Three to six bosons of nucleon mass with a two-Yukawa force: energy bounds

N bosons of nucleon mass move in the three-dimensional continuum at zero total momentum, with H = Σpᵢ²/2m + Σv(rᵢⱼ) and
v(r) = 2000 exp(−4r)/r − 258 exp(−1.1r)/r.
Energies are in MeV and lengths in fm, with ħ²/m = 41.47. N = 3 and 4 model the triton and ⁴He, whose spin and isospin allow a symmetric function of space; N = 5 and 6 are not nuclei. Bound the ground-state energy E for N = 3 to 6, and decide which clusters are stable.

Bounds and ranges are rounded outwards (lower ends down, upper ends up), with pair levels rounded down, and ⟨h⟩ and its terms up. Percentages come from the printed numbers, and those after ≤ are rounded up.

Pair bounds. E is at least the number of pairs times the lowest level of h = −a∇² + v. Dropping each pair's overall motion gives a = 41.47/(N − 1); the Hall–Post identity Σ(pᵢ − pⱼ)² = NΣpᵢ² − (Σpᵢ)² drops nothing and gives a = 82.94/N. From above, exp(−Σrᵢⱼ²/2Ns) gives each pair ⟨h⟩ = 3a/4s + ⟨v⟩. Percentages are gaps to the best upper bound, relative to its size.

N = 3. With a = 20.735, E ≥ 3 × (−5.31) = −15.93 (204%); with a ≈ 27.65, E ≥ 3 × (−2.62) = −7.86 (50%, 0.03 s). No s was found that makes ⟨h⟩ negative.

N = 4. With a ≈ 13.82, E ≥ 6 × (−9.81) = −58.86 (191%); with a = 20.735, E ≥ 6 × (−5.31) = −31.86 (57%, 0.01 s). No s was found that makes ⟨h⟩ negative.

N = 5. With a ≈ 10.37, E ≥ 10 × (−13.21) = −132.10 (184%); with a = 16.588, E ≥ 10 × (−7.72) = −77.20 (66%, 0.03 s). At s = 9.35, E ≤ 10 × (1.331 − 1.399) = −0.680; a function of Σrᵢⱼ² reaches −1.147.

N = 6. With a = 8.294, E ≥ 15 × (−15.84) = −237.60 (185%); with a ≈ 13.82, E ≥ 15 × (−9.81) = −147.15 (77%, 0.01 s). At s = 7.55, E ≤ 15 × (1.374 − 1.690) = −4.740; a function of Σrᵢⱼ² reaches −5.069.

Upper bounds from sums of K Gaussians exp(−Σcᵢⱼrᵢⱼ²), symmetrized as needed:
system | K | E ≤ | gap to the best lower bound | time
N = 3 | 4 | −4.656 | 61% | 0.1 s
N = 3 | 12 | −5.230 | 50% | 0.6 s
N = 3 | 32 | −5.233 | 50% | 3.9 s
N = 4 | 4 | −19.49 | 61% | 0.4 s
N = 4 | 10 | −20.20 | 58% | 2.4 s
N = 4 | 24 | −20.25 | 57% | 16 s
N = 5 | 1 | −0.68 | 165% | 0.08 s
N = 5 | 2 | −37.87 | 85% | 1.2 s
N = 5 | 6 | −45.96 | 67% | 8.8 s
N = 5 | 14 | −46.50 | 66% | 54 s
N = 6 | 1 | −4.75 | 171% | 0.4 s
N = 6 | 2 | −65.53 | 98% | 11 s
N = 6 | 4 | −77.13 | 84% | 46 s
N = 6 | 7 | −83.28 | 77% | 142 s
Bases with ⟨H⟩ ≥ 0 are left out. Temple's inequality is not used, as it needs ⟨H²⟩, which for this potential and these states was not available in closed form.

Uncertified moments, in h's lowest level / in the last trial state:
N | ⟨T⟩ | rms r | R: probability of r < R
3 | 24.61 / 21.44 | 3.497 / 3.606 | 1.3: 0.097 / 0.076; 2.6: 0.498 / 0.432; 6.4: 0.949 / 0.950
4 | 61.78 / 50.14 | 2.583 / 2.824 | 1.2: 0.116 / 0.083; 2.1: 0.508 / 0.392; 4.5: 0.950 / 0.934
5 | 112.4 / 85.23 | 2.208 / 2.554 | 1.1: 0.107 / 0.073; 1.8: 0.474 / 0.323; 3.7: 0.950 / 0.902
6 | 175.0 / 126.8 | 1.998 / 2.418 | 1: 0.084 / 0.057; 1.7: 0.491 / 0.305; 3.3: 0.953 / 0.873
Dividing ⟨h⟩'s excess by h's even-parity gap bounds the chance that a pair is outside that level: (−1.744 + 2.62)/2.62 ≤ 34% for N = 3, (−3.375 + 5.31)/5.31 ≤ 37% for N = 4, (−4.650 + 7.72)/7.72 ≤ 40% for N = 5 and (−5.552 + 9.81)/9.81 ≤ 44% for N = 6.

Results. Two particles have energy in [−0.24199, −0.24198] MeV. For N = 3, −7.86 ≤ E ≤ −5.233: it is 4.9 to 7.7 MeV below its lowest break-up threshold. For N = 4, −31.86 ≤ E ≤ −20.25: it is 12 to 27 MeV below its lowest break-up threshold. For N = 5, −77.20 ≤ E ≤ −46.50: it is 14 to 57 MeV below its lowest break-up threshold. For N = 6, −147.15 ≤ E ≤ −83.28: it is 6 to 101 MeV below its lowest break-up threshold.